# A lower bound for every wave function made of electron pairs in fixed orbitals: 8 electrons in 6 orbitals of vinyl acetate

Vinyl acetate (C₄H₆O₂, SMILES C=COC(C)=O, with its heavy atoms numbered from the left). Bond lengths in Å: C4–C5 1.50; C5–H11 1.09. We keep 8 electrons in 6 delocalized RHF/6-31G orbitals, named by their main parts, and freeze the other 38. Filled in the mean field: 1 = sp(O6) − σ(C5–H11) − σ(C4–C5), 2 = sp(O6), 3 = σ(C5–H11) − p(O6) − σ(C4–C5), 4 = p(O6). Empty: 5 = σ*(C4–C5), 6 = σ*(C5–H11). Only h_pp and the Coulomb and exchange integrals are kept, as no others matter below.

H = Σ h_pq E_pq + ½ Σ (pq|rs) (E_pq E_rs − δ_qr E_ps), where E_pq = a†_p↑ a_q↑ + a†_p↓ a_q↓. It is defined by these rounded integrals, in units of 10 millihartree, with h_pq = h_qp and (pq|rs) = (qp|rs) = (rs|pq). Any others are zero.
h11 = −352, h22 = −384, h33 = −300, h44 = −344, h55 = −243, h66 = −208
(11|11) = 57, (11|22) = 34, (11|33) = 44, (11|44) = 36, (11|55) = 54, (11|66) = 45, (22|22) = 77, (22|33) = 27, (22|44) = 60, (22|55) = 29, (22|66) = 21, (33|33) = 50, (33|44) = 31, (33|55) = 45, (33|66) = 52, (44|44) = 61, (44|55) = 33, (44|66) = 25, (55|55) = 60, (55|66) = 45, (66|66) = 61
(12|12) = 8, (13|13) = 9, (14|14) = 5, (15|15) = 9, (16|16) = 6, (23|23) = 2, (24|24) = 8, (25|25) = 1, (26|26) = 1, (34|34) = 8, (35|35) = 6, (36|36) = 11, (45|45) = 3, (46|46) = 1, (56|56) = 5

Proved bounds are rounded outwards, the gaps between them come from the printed numbers, and a number after “at most” is rounded up. Means, estimates and other approximate numbers below are rounded one at a time, so a list of them can miss its exact total in the last digit, and one that shows as zero may just be small.

Let E be the lowest energy of 8 electrons among states in which each of these orbitals is either empty or doubly occupied (seniority zero). They include perfect pairing, the antisymmetrized geminal power and pair coupled cluster in these orbitals, so a lower bound on E limits the expectation value of H in any of those wave functions.

## Pairs as hard-core bosons

Let b_p = a_p↓ a_p↑ and N_p = b_p†b_p, which is 0 or 1. The b of different orbitals commute, and b_p b_p† = 1 − N_p. On these states
H = Σ_p (2 h_pp + (pp|pp)) N_p + Σ_{p<q} (4 (pp|qq) − 2 K_pq) N_p N_q + Σ_{p<q} K_pq (b_p†b_q + b_q†b_p),
with K_pq = (pq|pq). Count departures from the mean-field state Φ by x_i = 1 − N_i for its filled orbitals and x_a = N_a for its empty ones. Then the first two sums are
D = −1667 + 235 x1 + 243 x2 + 180 x3 + 161 x4 + 180 x5 + 179 x6 + 120 x1x2 + 158 x1x3 + 134 x1x4 − 198 x1x5 − 168 x1x6 + 104 x2x3 + 224 x2x4 − 114 x2x5 − 82 x2x6 + 108 x3x4 − 168 x3x5 − 186 x3x6 − 126 x4x5 − 98 x4x6 + 170 x5x6

## A trial state

Moving a pair from i to a raises D by some Δ. If that were the only excitation, it would have the amplitude −t, with t = K/(Δ/2 + √(Δ²/4 + K²)), and would lower the energy by K t. These are the main ones.

| i → a | K | Δ | t | K t |
| --- | --- | --- | --- | --- |
| 1 → 5 | 9 | 217 | 0.041 | 0.37 |
| 1 → 6 | 6 | 246 | 0.0244 | 0.15 |
| 2 → 5 | 1 | 309 | 0.003 | 0.00 |
| 2 → 6 | 1 | 340 | 0.003 | 0.00 |
| 3 → 5 | 6 | 192 | 0.031 | 0.19 |
| 3 → 6 | 11 | 173 | 0.0633 | 0.70 |
| 4 → 5 | 3 | 215 | 0.014 | 0.04 |
| 4 → 6 | 1 | 242 | 0.004 | 0.00 |

Tuning the amplitudes numerically for the lowest energy gives
ψ = exp(−0.04 b5†b1 − 0.02 b6†b1 − 0.03 b5†b3 − 0.06 b6†b3 − 0.01 b5†b4) Φ.
Summing exactly over its 9 configurations gives ⟨x⟩ ≈ (0.002, 0.000, 0.004, 0.000, 0.003, 0.004). D has the mean −1665.74 and the hops −2.61, both rounded up, so E ≤ −1668.35.

## A nearly linear bound on D

The squares will need a positive multiple of each x, so first get rid of most of D's products. They are large, but they are nearly those of the square of the total charge. With y_i = −x_i and y_a = x_a, the sum Σ y is zero, so we may subtract (Σ λ_p y_p)(Σ y). That takes λ_p + λ_q from the coefficient of each y_p y_q, and λ_p from that of x_p, as x² = x. If every y_p y_q had the same coefficient, taking each λ to be half of it would remove them all. In general we tune the λ numerically for the best final bound, together with the bounds on the products that remain. That tuning allows the square of any combination of the b, or of the b†, and not only the simpler squares in the next section. Tuning the λ, with general squares and nothing rounded, reaches a lower bound of about −1668.41 (computed, not proved). With
λ = (91, 29, 75, 33, 93, 77),
D = −1667 + 144 x1 + 214 x2 + 105 x3 + 128 x4 + 87 x5 + 102 x6 − 8 x1x3 + 10 x1x4 − 14 x1x5 + 162 x2x4 + 8 x2x5 + 24 x2x6 − 34 x3x6 + 12 x4x6
Keep each positive product k_ia x_i x_a whose filled and empty orbitals are joined by a hop, and drop the other positive products. Bound each negative one by its own x, using x_p (1 − x_q) ≥ 0:
−8 x1x3 ≥ −8 x1, −14 x1x5 ≥ −14 x1, −34 x3x6 ≥ −34 x6
That leaves
D ≥ −1667 + 122 x1 + 214 x2 + 105 x3 + 128 x4 + 87 x5 + 68 x6 + 8 x2x5 + 24 x2x6 + 12 x4x6

## Squares that vanish to first order

To first order in its amplitudes, a state like ψ is annihilated by B_i = b_i† + Σ_a t_ia b_a† and by B_a = b_a + Σ_i t_ia b_i. Subtract Σ z_p B_p†B_p from H. Subtract the square of b_i†b_a + t_ia too, with the weight k_ia, which uses up a kept product and costs k_ia t_ia². That removes the hop between i and a exactly if t_ia = K_ia/(z_i + z_a + k_ia). The squares of the B also contain z_p x_p + r_p (1 − x_p), where r_p = Σ_q z_q t_pq², which we round up, and the r are what lowers the bound. A hop c between two filled or two empty orbitals becomes a square when |c| (x_p + x_q) is added, so that is taken from the x too. The z should be as large as all this allows. Subtracting μ Σ y trades the filled orbitals' coefficients against the empty ones'. The numerically tuned value μ = −12 leaves room for
z = (88.7, 184, 74.9, 95.1, 94.6, 75.8)
B1 = b1† + (9/183.3) b5† + (6/164.5) b6†
B2 = b2† + (1/286.6) b5† + (1/283.8) b6†
B3 = b3† + (6/169.5) b5† + (11/150.7) b6†
B4 = b4† + (3/189.7) b5† + (1/182.9) b6†
B5 = b5 + (9/183.3) b1 + (1/286.6) b2 + (6/169.5) b3 + (3/189.7) b4
B6 = b6 + (6/164.5) b1 + (1/283.8) b2 + (11/150.7) b3 + (1/182.9) b4

The squares' cross terms also change the hops between two filled or two empty orbitals, to c = K_pq − Σ_s z_s t_ps t_qs. The table below adds up their unrounded sizes for each orbital, and rounds up. The c are about
7.97 for 1–2, 8.63 for 1–3, 4.91 for 1–4, 1.97 for 2–3, 7.99 for 2–4, 7.92 for 3–4, 4.64 for 5–6

| orbital | coefficient of x, with μ | z | r | sizes of its leftover hops | what is left |
| --- | --- | --- | --- | --- | --- |
| 1 | 110 | 88.7 | 0.329 | 21.52 | 0.109 |
| 2 | 202 | 184 | 0.003 | 17.94 | 0.063 |
| 3 | 93 | 74.9 | 0.523 | 18.52 | 0.103 |
| 4 | 116 | 95.1 | 0.026 | 20.83 | 0.096 |
| 5 | 99 | 94.6 | 0.334 | 4.64 | 0.094 |
| 6 | 80 | 75.8 | 0.523 | 4.64 | 0.083 |

No leftover is negative. The terms k t² add up to at most 0.001. Hence E ≥ −1667 − 0.329 − 0.003 − 0.523 − 0.026 − 0.334 − 0.523 − 0.001 = −1668.739.

The lower bound is at most 0.39 below the upper bound. Evaluating each nonnegative part in ψ shows where that slack lies.

| part | slack |
| --- | --- |
| the squares for the filled orbitals | 0.06 |
| the squares for the empty orbitals | 0.05 |
| the squares for the leftover hops | 0.23 |
| the squares of the b_i†b_a + t | 0.00 |
| the products that were dropped or bounded | 0.03 |
| the leftover terms in x, and rounding | 0.00 |
| rounding of the total and of the rows above | 0.02 |

## Putting the other hops to work

A hop K between two filled or two empty orbitals was paid for by the plain square of b_p + b_q or its adjoint, which doesn't vanish on ψ. Use the square of B_p + B_q instead. It pays for part of the main hops as well, and should win back up to about K Σ_s (t_ps + t_qs)².

| hop | K | estimated gain |
| --- | --- | --- |
| 1–2 | 8 | 0.03 |
| 1–3 | 9 | 0.17 |
| 1–4 | 5 | 0.03 |
| 2–3 | 2 | 0.01 |
| 2–4 | 8 | 0.00 |
| 3–4 | 8 | 0.07 |
| 5–6 | 5 | 0.10 |

Do this for 1–2, 1–3, 1–4, 2–3, 3–4 and 5–6, and skip any hop whose estimate is under 5% of the largest. So subtract Σ Z_pq B_p†B_q, where the matrix Z has z on its diagonal and these K off it, and is positive definite. The amplitudes must now solve Σ_j Z_ij t_ja + Σ_b t_ib Z_ba + k_ia t_ia = K_ia, and r_p = Σ t_pq Z_qs t_sp. With μ = −18, take
z = (103.8, 187.9, 87, 101.8, 104.9, 86.1)
B1 = b1† + 0.0409 b5† + 0.0275 b6†
B2 = b2† + 0.002 b5† + 0.0022 b6†
B3 = b3† + 0.0272 b5† + 0.0612 b6†
B4 = b4† + 0.0124 b5† + 0.0016 b6†
B5 = b5 + 0.0409 b1 + 0.002 b2 + 0.0272 b3 + 0.0124 b4
B6 = b6 + 0.0275 b1 + 0.0022 b2 + 0.0612 b3 + 0.0016 b4

The squares' cross terms also change the hops between two filled or two empty orbitals, to c = K_pq − Z_pq − Σ t_ps Z_su t_uq. The table below adds up their unrounded sizes for each orbital, and rounds up. The c are about
−0.01 for 1–2, −0.28 for 1–3, −0.06 for 1–4, −0.02 for 2–3, 8.00 for 2–4, −0.05 for 3–4, −0.30 for 5–6

| orbital | coefficient of x, with μ | z | r | sizes of its leftover hops | what is left |
| --- | --- | --- | --- | --- | --- |
| 1 | 104 | 103.8 | 0.252 | 0.36 | 0.092 |
| 2 | 196 | 187.9 | 0.001 | 8.03 | 0.071 |
| 3 | 87 | 87 | 0.417 | 0.35 | 0.067 |
| 4 | 110 | 101.8 | 0.017 | 8.11 | 0.107 |
| 5 | 105 | 104.9 | 0.287 | 0.31 | 0.077 |
| 6 | 86 | 86.1 | 0.44 | 0.31 | 0.03 |

No leftover is negative. Rounding the amplitudes leaves hops between filled and empty orbitals whose sizes add up to at most 0.046. The terms k t² add up to at most 0.001. Hence E ≥ −1667 − 0.252 − 0.001 − 0.417 − 0.017 − 0.287 − 0.44 − 0.046 − 0.001 = −1668.461.

The lower bound is at most 0.12 below the upper bound. Evaluating each nonnegative part in ψ shows where that slack lies.

| part | slack |
| --- | --- |
| the squares for the filled orbitals | 0.01 |
| the squares for the empty orbitals | 0.01 |
| the squares for the leftover hops | 0.00 |
| the squares of the b_i†b_a + t | 0.00 |
| the products that were dropped or bounded | 0.03 |
| the leftover terms in x, and rounding | 0.05 |
| rounding of the total and of the rows above | 0.02 |

## Result

So, rounding outwards, −1668.47 ≤ E ≤ −1668.35 is proved for this Hamiltonian. The window is 0.12 wide (about 1.2 millihartree), against the 1.35 by which the upper bound lies below the mean-field determinant. Diagonalizing in floating point gives E ≈ −1668.36, which isn't part of the proof.

# The same method for 8 electrons in 6 orbitals of vinyl acetate with its C4–C5 bond stretched to 2.00 Å

Vinyl acetate (C₄H₆O₂, SMILES C=COC(C)=O, with its heavy atoms numbered from the left), with its C4–C5 bond stretched from 1.50 to 2.00 Å. Bond lengths in Å: C5–H11 1.09. We keep 8 electrons in 6 delocalized RHF/6-31G orbitals, named by their main parts, and freeze the other 38. Filled in the mean field: 1 = sp(O6), 2 = σ(C5–H11) + σ(C4–C5), 3 = σ(C5–H11) − p(O6) − σ(C4–C5), 4 = p(O6) − σ(C4–C5). Empty: 5 = σ*(C4–C5), 6 = σ*(C5–H11). Only h_pp and the Coulomb and exchange integrals are kept, as no others matter below.

H = Σ h_pq E_pq + ½ Σ (pq|rs) (E_pq E_rs − δ_qr E_ps), where E_pq = a†_p↑ a_q↑ + a†_p↓ a_q↓. It is defined by these rounded integrals, in units of 10 millihartree, with h_pq = h_qp and (pq|rs) = (qp|rs) = (rs|pq). Any others are zero.
h11 = −380, h22 = −286, h33 = −310, h44 = −310, h55 = −250, h66 = −182
(11|11) = 86, (11|22) = 19, (11|33) = 41, (11|44) = 50, (11|55) = 26, (11|66) = 15, (22|22) = 57, (22|33) = 36, (22|44) = 30, (22|55) = 44, (22|66) = 56, (33|33) = 42, (33|44) = 41, (33|55) = 40, (33|66) = 32, (44|44) = 45, (44|55) = 38, (44|66) = 26, (55|55) = 54, (55|66) = 39, (66|66) = 63
(12|12) = 1, (13|13) = 4, (14|14) = 7, (15|15) = 1, (23|23) = 10, (24|24) = 4, (25|25) = 5, (26|26) = 11, (34|34) = 15, (35|35) = 7, (36|36) = 4, (45|45) = 8, (46|46) = 2, (56|56) = 2

Let E be the lowest energy of 8 electrons among states in which each of these orbitals is either empty or doubly occupied (seniority zero).

## Pairs as hard-core bosons

On these states
H = Σ_p (2 h_pp + (pp|pp)) N_p + Σ_{p<q} (4 (pp|qq) − 2 K_pq) N_p N_q + Σ_{p<q} K_pq (b_p†b_q + b_q†b_p),
with K_pq = (pq|pq). Count departures from the mean-field state Φ by x_i = 1 − N_i for its filled orbitals and x_a = N_a for its empty ones. Then the first two sums are
D = −1556 + 258 x1 + 205 x2 + 164 x3 + 143 x4 + 104 x5 + 181 x6 + 74 x1x2 + 156 x1x3 + 186 x1x4 − 102 x1x5 − 60 x1x6 + 124 x2x3 + 112 x2x4 − 166 x2x5 − 202 x2x6 + 134 x3x4 − 146 x3x5 − 120 x3x6 − 136 x4x5 − 100 x4x6 + 152 x5x6

## A trial state

| i → a | K | Δ | t | K t |
| --- | --- | --- | --- | --- |
| 1 → 5 | 1 | 260 | 0.004 | 0.00 |
| 2 → 5 | 5 | 143 | 0.0349 | 0.17 |
| 2 → 6 | 11 | 184 | 0.060 | 0.66 |
| 3 → 5 | 7 | 122 | 0.057 | 0.40 |
| 3 → 6 | 4 | 225 | 0.018 | 0.07 |
| 4 → 5 | 8 | 111 | 0.0717 | 0.57 |
| 4 → 6 | 2 | 224 | 0.009 | 0.02 |

Tuning the amplitudes numerically for the lowest energy gives
ψ = exp(−0.03 b5†b2 − 0.06 b6†b2 − 0.05 b5†b3 − 0.01 b6†b3 − 0.06 b5†b4 − 0.01 b6†b4) Φ.
Summing exactly over its 10 configurations gives ⟨x⟩ ≈ (0.000, 0.004, 0.003, 0.004, 0.007, 0.004). D has the mean −1554.467 and the hops −3.217, both rounded up, so E ≤ −1557.68.

## A nearly linear bound on D

With y_i = −x_i and y_a = x_a, the sum Σ y is zero, so we may subtract (Σ λ_p y_p)(Σ y). Tuning the λ, with general squares and nothing rounded, reaches a lower bound of about −1557.75 (computed, not proved). With
λ = (9, 71, 53, 41, 93, 59),
D = −1556 + 249 x1 + 134 x2 + 111 x3 + 102 x4 + 11 x5 + 122 x6 − 6 x1x2 + 94 x1x3 + 136 x1x4 + 8 x1x6 − 2 x2x5 − 72 x2x6 + 40 x3x4 − 8 x3x6 − 2 x4x5
Drop the positive products. Bound each negative one by its own x, using x_p (1 − x_q) ≥ 0:
−6 x1x2 ≥ −6 x1, −2 x2x5 ≥ −2 x2, −72 x2x6 ≥ −72 x6, −8 x3x6 ≥ −8 x3, −2 x4x5 ≥ −2 x4
That leaves
D ≥ −1556 + 243 x1 + 132 x2 + 103 x3 + 100 x4 + 11 x5 + 50 x6

## Squares that vanish to first order

Subtract Σ z_p B_p†B_p from H. That removes the hop between i and a exactly if t_ia = K_ia/(z_i + z_a). The numerically tuned value μ = −32 leaves room for
z = (199, 85.9, 43, 42.9, 42.1, 80.8)
B1 = b1† + (1/241.1) b5†
B2 = b2† + (5/128) b5† + (11/166.7) b6†
B3 = b3† + (7/85.1) b5† + (4/123.8) b6†
B4 = b4† + (8/85) b5† + (2/123.7) b6†
B5 = b5 + (1/241.1) b1 + (5/128) b2 + (7/85.1) b3 + (8/85) b4
B6 = b6 + (11/166.7) b2 + (4/123.8) b3 + (2/123.7) b4

The squares' cross terms also change the hops between two filled or two empty orbitals, to c = K_pq − Σ_s z_s t_ps t_qs. The table below adds up their unrounded sizes for each orbital, and rounds up. The c are about
0.99 for 1–2, 3.99 for 1–3, 6.98 for 1–4, 9.69 for 2–3, 3.76 for 2–4, 14.63 for 3–4, 1.60 for 5–6

| orbital | coefficient of x, with μ | z | r | sizes of its leftover hops | what is left |
| --- | --- | --- | --- | --- | --- |
| 1 | 211 | 199 | 0.001 | 11.97 | 0.031 |
| 2 | 100 | 85.9 | 0.417 | 14.45 | 0.067 |
| 3 | 71 | 43 | 0.37 | 28.31 | 0.06 |
| 4 | 68 | 42.9 | 0.395 | 25.38 | 0.115 |
| 5 | 43 | 42.1 | 0.806 | 1.6 | 0.106 |
| 6 | 82 | 80.8 | 0.431 | 1.6 | 0.031 |

No leftover is negative. Hence E ≥ −1556 − 0.001 − 0.417 − 0.37 − 0.395 − 0.806 − 0.431 = −1558.42.

The lower bound is at most 0.74 below the upper bound.

| part | slack |
| --- | --- |
| the squares for the filled orbitals | 0.13 |
| the squares for the empty orbitals | 0.15 |
| the squares for the leftover hops | 0.41 |
| the products that were dropped or bounded | 0.04 |
| the leftover terms in x, and rounding | 0.01 |

## Putting the other hops to work

A hop K between two filled or two empty orbitals was paid for by the plain square of b_p + b_q or its adjoint, which doesn't vanish on ψ. Use the square of B_p + B_q instead.

| hop | K | estimated gain |
| --- | --- | --- |
| 1–2 | 1 | 0.01 |
| 1–3 | 4 | 0.03 |
| 1–4 | 7 | 0.07 |
| 2–3 | 10 | 0.24 |
| 2–4 | 4 | 0.10 |
| 3–4 | 15 | 0.50 |
| 5–6 | 2 | 0.07 |

Do this for 1–3, 1–4, 2–3, 2–4, 3–4 and 5–6, and skip any hop whose estimate is under 5% of the largest. So subtract Σ Z_pq B_p†B_q, where the matrix Z has z on its diagonal and these K off it, and is positive definite. The amplitudes must now solve Σ_j Z_ij t_ja + Σ_b t_ib Z_ba = K_ia, and r_p = Σ t_pq Z_qs t_sp. With μ = −44, take
z = (197.9, 86.9, 58.7, 55.8, 55.2, 94)
B1 = b1† + 0.0014 b5† − 0.0005 b6†
B2 = b2† + 0.029 b5† + 0.0591 b6†
B3 = b3† + 0.0501 b5† + 0.0208 b6†
B4 = b4† + 0.064 b5† + 0.0089 b6†
B5 = b5 + 0.0014 b1 + 0.029 b2 + 0.0501 b3 + 0.064 b4
B6 = b6 − 0.0005 b1 + 0.0591 b2 + 0.0208 b3 + 0.0089 b4

The squares' cross terms also change the hops between two filled or two empty orbitals, to c = K_pq − Z_pq − Σ t_ps Z_su t_uq. The table below adds up their unrounded sizes for each orbital, and rounds up. The c are about
1.00 for 1–2, 0.00 for 1–3, 0.00 for 1–4, −0.20 for 2–3, −0.16 for 2–4, −0.20 for 3–4, −0.32 for 5–6

| orbital | coefficient of x, with μ | z | r | sizes of its leftover hops | what is left |
| --- | --- | --- | --- | --- | --- |
| 1 | 199 | 197.9 | 0.001 | 1.01 | 0.091 |
| 2 | 88 | 86.9 | 0.382 | 1.37 | 0.112 |
| 3 | 59 | 58.7 | 0.184 | 0.41 | 0.074 |
| 4 | 56 | 55.8 | 0.236 | 0.37 | 0.066 |
| 5 | 55 | 55.2 | 0.592 | 0.33 | 0.062 |
| 6 | 94 | 94 | 0.368 | 0.33 | 0.038 |

No leftover is negative. Rounding the amplitudes leaves hops between filled and empty orbitals whose sizes add up to at most 0.027. Hence E ≥ −1556 − 0.001 − 0.382 − 0.184 − 0.236 − 0.592 − 0.368 − 0.027 = −1557.79.

The lower bound is at most 0.11 below the upper bound.

| part | slack |
| --- | --- |
| the squares for the filled orbitals | 0.01 |
| the squares for the empty orbitals | 0.02 |
| the squares for the leftover hops | 0.01 |
| the products that were dropped or bounded | 0.04 |
| the leftover terms in x, and rounding | 0.03 |

## Testing a natural-orbital functional

Piris's functional PNOF7 prescribes the means of x_p x_q and b_p†b_q directly, without a wave function. Pair the orbitals as 2–6 and 4–5, and let φ_p = √(⟨x_p⟩(1 − ⟨x_p⟩)). The two orbitals of a pair are excited together, with ⟨b_i†b_a⟩ = −φ_i. Orbitals of different pairs are excited independently, and yet have ⟨b_p†b_q⟩ = −φ_p φ_q. With ⟨x⟩ = 0.004 and 0.006 for the pairs, which is near its minimum, and 0 for any other orbital, its energy is about −1557.35. That is above the proved bound, so this test doesn't rule these means out.

## Result

So −1557.79 ≤ E ≤ −1557.68 is proved for this Hamiltonian. The window is 0.11 wide (about 1.1 millihartree), against the 1.68 by which the upper bound lies below the mean-field determinant. Diagonalizing in floating point gives E ≈ −1557.70, which isn't part of the proof.

# The same method for 8 electrons in 6 orbitals of vinyl acetate with its C4–C5 bond stretched to 2.40 Å

Vinyl acetate (C₄H₆O₂, SMILES C=COC(C)=O, with its heavy atoms numbered from the left), with its C4–C5 bond stretched from 1.50 to 2.40 Å. Bond lengths in Å: C5–H11 1.09. We keep 8 electrons in 6 delocalized RHF/6-31G orbitals, named by their main parts, and freeze the other 38. Filled in the mean field: 1 = sp(O6), 2 = σ(C5–H11), 3 = p(O6) + σ(C4–C5), 4 = p(O6) − σ(C4–C5). Empty: 5 = σ*(C4–C5), 6 = σ*(C5–H11). Only h_pp and the Coulomb and exchange integrals are kept, as no others matter below.

H = Σ h_pq E_pq + ½ Σ (pq|rs) (E_pq E_rs − δ_qr E_ps), where E_pq = a†_p↑ a_q↑ + a†_p↓ a_q↓. It is defined by these rounded integrals, in units of 10 millihartree, with h_pq = h_qp and (pq|rs) = (qp|rs) = (rs|pq). Any others are zero.
h11 = −375, h22 = −263, h33 = −317, h44 = −282, h55 = −241, h66 = −170
(11|11) = 87, (11|22) = 14, (11|33) = 52, (11|44) = 41, (11|55) = 25, (11|66) = 14, (22|22) = 66, (22|33) = 22, (22|44) = 28, (22|55) = 39, (22|66) = 62, (33|33) = 50, (33|44) = 42, (33|55) = 35, (33|66) = 21, (44|44) = 40, (44|55) = 39, (44|66) = 27, (55|55) = 49, (55|66) = 38, (66|66) = 63
(13|13) = 6, (14|14) = 5, (15|15) = 1, (23|23) = 2, (24|24) = 2, (25|25) = 3, (26|26) = 15, (34|34) = 15, (35|35) = 7, (36|36) = 1, (45|45) = 11, (46|46) = 1, (56|56) = 2

Let E be the lowest energy of 8 electrons among states in which each of these orbitals is either empty or doubly occupied (seniority zero).

## Pairs as hard-core bosons

On these states
H = Σ_p (2 h_pp + (pp|pp)) N_p + Σ_{p<q} (4 (pp|qq) − 2 K_pq) N_p N_q + Σ_{p<q} K_pq (b_p†b_q + b_q†b_p),
with K_pq = (pq|pq). Count departures from the mean-field state Φ by x_i = 1 − N_i for its filled orbitals and x_a = N_a for its empty ones. Then the first two sums are
D = −1495 + 257 x1 + 212 x2 + 166 x3 + 124 x4 + 75 x5 + 185 x6 + 56 x1x2 + 196 x1x3 + 154 x1x4 − 98 x1x5 − 56 x1x6 + 84 x2x3 + 108 x2x4 − 150 x2x5 − 218 x2x6 + 138 x3x4 − 126 x3x5 − 82 x3x6 − 134 x4x5 − 106 x4x6 + 148 x5x6

## A trial state

| i → a | K | Δ | t | K t |
| --- | --- | --- | --- | --- |
| 1 → 5 | 1 | 234 | 0.004 | 0.00 |
| 2 → 5 | 3 | 137 | 0.022 | 0.07 |
| 2 → 6 | 15 | 179 | 0.083 | 1.25 |
| 3 → 5 | 7 | 115 | 0.0606 | 0.42 |
| 3 → 6 | 1 | 269 | 0.004 | 0.00 |
| 4 → 5 | 11 | 65 | 0.1646 | 1.81 |
| 4 → 6 | 1 | 203 | 0.0049 | 0.00 |

Tuning the amplitudes numerically for the lowest energy gives
ψ = exp(−0.02 b5†b2 − 0.08 b6†b2 − 0.04 b5†b3 − 0.15 b5†b4) Φ.
Summing exactly over its 7 configurations gives ⟨x⟩ ≈ (0.000, 0.007, 0.002, 0.022, 0.024, 0.006). D has the mean −1492.20 and the hops −6.07, both rounded up, so E ≤ −1498.27.

## A nearly linear bound on D

With y_i = −x_i and y_a = x_a, the sum Σ y is zero, so we may subtract (Σ λ_p y_p)(Σ y). Tuning the λ, with general squares and nothing rounded, reaches a lower bound of about −1498.29 (computed, not proved). With
λ = (10, 62, 22, 46, 88, 60),
D = −1495 + 247 x1 + 150 x2 + 144 x3 + 78 x4 − 13 x5 + 125 x6 − 16 x1x2 + 164 x1x3 + 98 x1x4 + 14 x1x6 − 96 x2x6 + 70 x3x4 − 16 x3x5
Drop the positive products. Bound each negative one by its own x, using x_p (1 − x_q) ≥ 0:
−16 x1x2 ≥ −16 x1, −96 x2x6 ≥ −96 x6, −16 x3x5 ≥ −16 x3
That leaves
D ≥ −1495 + 231 x1 + 150 x2 + 128 x3 + 78 x4 − 13 x5 + 29 x6

## Squares that vanish to first order

Subtract Σ z_p B_p†B_p from H. That removes the hop between i and a exactly if t_ia = K_ia/(z_i + z_a). The numerically tuned value μ = −35 leaves room for
z = (185, 111.7, 70.5, 22.9, 22.1, 63.1)
B1 = b1† + (1/207.1) b5†
B2 = b2† + (3/133.8) b5† + (15/174.8) b6†
B3 = b3† + (7/92.6) b5† + (1/133.6) b6†
B4 = b4† + (11/45) b5† + (1/86) b6†
B5 = b5 + (1/207.1) b1 + (3/133.8) b2 + (7/92.6) b3 + (11/45) b4
B6 = b6 + (15/174.8) b2 + (1/133.6) b3 + (1/86) b4

The squares' cross terms also change the hops between two filled or two empty orbitals, to c = K_pq − Σ_s z_s t_ps t_qs. The table below adds up their unrounded sizes for each orbital, and rounds up. The c are about
0.00 for 1–2, 5.99 for 1–3, 4.97 for 1–4, 1.92 for 2–3, 1.82 for 2–4, 14.59 for 3–4, 1.68 for 5–6

| orbital | coefficient of x, with μ | z | r | sizes of its leftover hops | what is left |
| --- | --- | --- | --- | --- | --- |
| 1 | 196 | 185 | 0.001 | 10.97 | 0.031 |
| 2 | 115 | 111.7 | 0.476 | 3.75 | 0.026 |
| 3 | 93 | 70.5 | 0.13 | 22.51 | 0.12 |
| 4 | 43 | 22.9 | 1.33 | 21.38 | 0.05 |
| 5 | 22 | 22.1 | 1.832 | 1.69 | 0.042 |
| 6 | 64 | 63.1 | 0.83 | 1.69 | 0.04 |

No leftover is negative. Hence E ≥ −1495 − 0.001 − 0.476 − 0.13 − 1.33 − 1.832 − 0.83 = −1499.599.

The lower bound is at most 1.33 below the upper bound.

| part | slack |
| --- | --- |
| the squares for the filled orbitals | 0.30 |
| the squares for the empty orbitals | 0.25 |
| the squares for the leftover hops | 0.77 |
| the products that were dropped or bounded | 0.00 |
| the leftover terms in x, and rounding | 0.01 |

## Putting the other hops to work

A hop K between two filled or two empty orbitals was paid for by the plain square of b_p + b_q or its adjoint, which doesn't vanish on ψ. Use the square of B_p + B_q instead.

| hop | K | estimated gain |
| --- | --- | --- |
| 1–3 | 6 | 0.04 |
| 1–4 | 5 | 0.31 |
| 2–3 | 2 | 0.04 |
| 2–4 | 2 | 0.16 |
| 3–4 | 15 | 1.54 |
| 5–6 | 2 | 0.17 |

Do this for 1–4, 2–4, 3–4 and 5–6, and skip any hop whose estimate is under 5% of the largest. So subtract Σ Z_pq B_p†B_q, where the matrix Z has z on its diagonal and these K off it, and is positive definite. The amplitudes must now solve Σ_j Z_ij t_ja + Σ_b t_ib Z_ba = K_ia, and r_p = Σ t_pq Z_qs t_sp. With μ = −45, take
z = (179.9, 103.4, 74.8, 33.3, 32.9, 74.4)
B1 = b1† + 0.001 b5† − 0.0001 b6†
B2 = b2† + 0.0185 b5† + 0.0841 b6†
B3 = b3† + 0.0432 b5† + 0.0057 b6†
B4 = b4† + 0.1556 b5† + 0.004 b6†
B5 = b5 + 0.001 b1 + 0.0185 b2 + 0.0432 b3 + 0.1556 b4
B6 = b6 − 0.0001 b1 + 0.0841 b2 + 0.0057 b3 + 0.004 b4

The squares' cross terms also change the hops between two filled or two empty orbitals, to c = K_pq − Z_pq − Σ t_ps Z_su t_uq. The table below adds up their unrounded sizes for each orbital, and rounds up. The c are about
0.00 for 1–2, 6.00 for 1–3, −0.01 for 1–4, 1.93 for 2–3, −0.15 for 2–4, −0.22 for 3–4, −0.24 for 5–6

| orbital | coefficient of x, with μ | z | r | sizes of its leftover hops | what is left |
| --- | --- | --- | --- | --- | --- |
| 1 | 186 | 179.9 | 0.001 | 6.01 | 0.091 |
| 2 | 105 | 103.4 | 0.544 | 2.08 | 0.064 |
| 3 | 83 | 74.8 | 0.065 | 8.16 | 0.105 |
| 4 | 33 | 33.3 | 0.801 | 0.38 | 0.121 |
| 5 | 32 | 32.9 | 1.197 | 0.25 | 0.047 |
| 6 | 74 | 74.4 | 0.737 | 0.25 | 0.087 |

No leftover is negative. Rounding the amplitudes leaves hops between filled and empty orbitals whose sizes add up to at most 0.027. Hence E ≥ −1495 − 0.001 − 0.544 − 0.065 − 0.801 − 1.197 − 0.737 − 0.027 = −1498.372.

The lower bound is at most 0.11 below the upper bound.

| part | slack |
| --- | --- |
| the squares for the filled orbitals | 0.01 |
| the squares for the empty orbitals | 0.01 |
| the squares for the leftover hops | 0.04 |
| the products that were dropped or bounded | 0.00 |
| the leftover terms in x, and rounding | 0.04 |
| rounding of the total and of the rows above | 0.01 |

## Testing a natural-orbital functional

Piris's functional PNOF7 prescribes the means of x_p x_q and b_p†b_q directly, without a wave function. Pair the orbitals as 2–6 and 4–5, and let φ_p = √(⟨x_p⟩(1 − ⟨x_p⟩)). With ⟨x⟩ = 0.008 and 0.03 for the pairs, which is near its minimum, and 0 for any other orbital, its energy is about −1498.29. That is above the proved bound, so this test doesn't rule these means out.

## Result

So, rounding outwards, −1498.38 ≤ E ≤ −1498.27 is proved for this Hamiltonian. The window is 0.11 wide (about 1.1 millihartree), against the 3.27 by which the upper bound lies below the mean-field determinant. Diagonalizing in floating point gives E ≈ −1498.28, which isn't part of the proof.